Is there a gap in a qutrit chain with the moves 02 ↔ 20 and 12 ↔ 21?

Each site of an infinite chain has the states |0⟩, |1⟩, |2⟩, and H = Σhᵢ, where hᵢ acts on 2 consecutive sites as 3P₁ + 2P₂ + P₃, with orthogonal projectors on
P₁: 3|02⟩ − |20⟩
P₂: 2|12⟩ + |21⟩
P₃: |10⟩
Bound Δ, the infimum of the positive spectrum over all finite defects and domain walls between zero-energy states.

All bounds are rounded outwards (lower ones down, upper ones up). The percentage after “at least” comes from the printed bounds, and is rounded down.

The moves conserve the counts N(1) and N(2). Up to period 3, the repeating patterns on which no term acts are 0, 1 and 2.

Upper bounds. H maps a finite defect in such patterns only to other shapes and positions of it, and any positive level among these is at least Δ (z is the Bloch phase per step, tried at ±1). A search of hundreds of defects for low levels gave these examples:
- …000 2 000… only hops, in steps of 1. On it 10H = 30 − 9z − 9z⁻¹. At z = 1 this is 6/5.
- …111 000… cannot move. On it H = 1.
- …111 2 111… only hops, in steps of 1. On it 5H = 10 + 4z + 4z⁻¹. At z = −1 this is 2/5.

On 3 sites, h₁+h₂ splits the strings on which it acts into connected classes:
002 020 200 (and 1 more with this spectrum): [[27,−9,0], [−9,30,−9], [0,−9,3]]/10, eigenvalues 0, 21/10, 39/10
010 (and 3 more with this spectrum): 1
012 021 201: [[16,8,0], [8,31,−9], [0,−9,3]]/10, characteristic polynomial x(25x² − 125x + 123), eigenvalues 0, (25 − √133)/10, (25 + √133)/10
102 120 210: [[37,−9,0], [−9,19,8], [0,8,14]]/10, characteristic polynomial 50x³ − 350x² + 671x − 317, eigenvalues 0.707, 2.18, 4.11
112 121 211 (and 1 more with this spectrum): [[8,4,0], [4,10,4], [0,4,2]]/5, eigenvalues 0, 6/5, 14/5

Lower bounds. Let εₘ be the least nonzero level of m consecutive terms with open ends. Terms more than 1 apart commute, so their products are ≥ 0, and ‖h‖ ≤ 3. Squaring the block and adding its translates, as Knabe did, then gives Δ ≥ (mεₘ − 3)/(m − 1). Gosset and Mozgunov's weights j(m + 1 − j) on the terms give (ε₇ − 1/4) at m = 7. A semidefinite program also finds a γ for which H² − γH splits into positive m-term pieces and positive distant products, so Δ ≥ γ.
m | largest matrix | εₘ ≥ | in the class of | Knabe | Gosset–Mozgunov | unknowns in the program | γ | seconds
2 | 3 | 0.7065 | 102 | none | none | 3 | 0.399999 | 0.04
3 | 6 | 0.5926 | 1022 | none | none | – | not run | 0.02
4 | 10 | 0.5351 | 10222 | none | none | – | not run | 0.04
5 | 20 | 0.5012 | 102222 | none | 0.0794 | – | not run | 0.08
6 | 35 | 0.4793 | 1022222 | none | 0.163 | – | not run | 0.2
7 | 70 | 0.4641 | 10222222 | 0.0414 | 0.2141 | – | not run | 0.5

A short certificate, checked exactly, is M = {h₁,h₂} + ΣᵢΣ_P aᵢ(P) g(P) Pᵢ ≥ 0, where h = Σg(P) P:
projector | g | a₁, a₂ | g − Σa
P₁ | 3 | 3/2, 11/10 | 2/5
P₂ | 2 | 4/5, 4/5 | 2/5
P₃ | 1 | 0, 3/5 | 2/5
The anticommutators have total weight 1 at distance 1, as in H², and farther terms commute and have products ≥ 0. So the translates of M add up to at most H² − (2/5)H, and Δ ≥ 2/5. On each class of connected states on which a term acts, M is
002 020 200 (and 1 more with this spectrum): [[297,−342,81], [−342,600,−162], [81,−162,45]]/100, characteristic polynomial x(2500x² − 23550x + 17199), eigenvalues 0, 0.798, 8.62
010 (and 1 more with this spectrum): 3/5
012 021 201: [[128,280,−72], [280,653,−171], [−72,−171,45]]/100, characteristic polynomial x(1250x² − 10325x + 738), eigenvalues 0, 0.0721, 8.19
100 (and 1 more with this spectrum): 0
102 120 210: [[837,−333,−72], [−333,257,168], [−72,168,172]]/100, characteristic polynomial 500x³ − 6330x² + 12949x − 513, eigenvalues 0.0404, 2.51, 10.1
112 121 211 (and 1 more with this spectrum): [[32,48,16], [48,72,24], [16,24,8]]/25, eigenvalues 0 (×2), 112/25

The certificate meets the last defect's level, so Δ = 2/5 exactly. The level ε₇ exceeds Δ by at least 16%.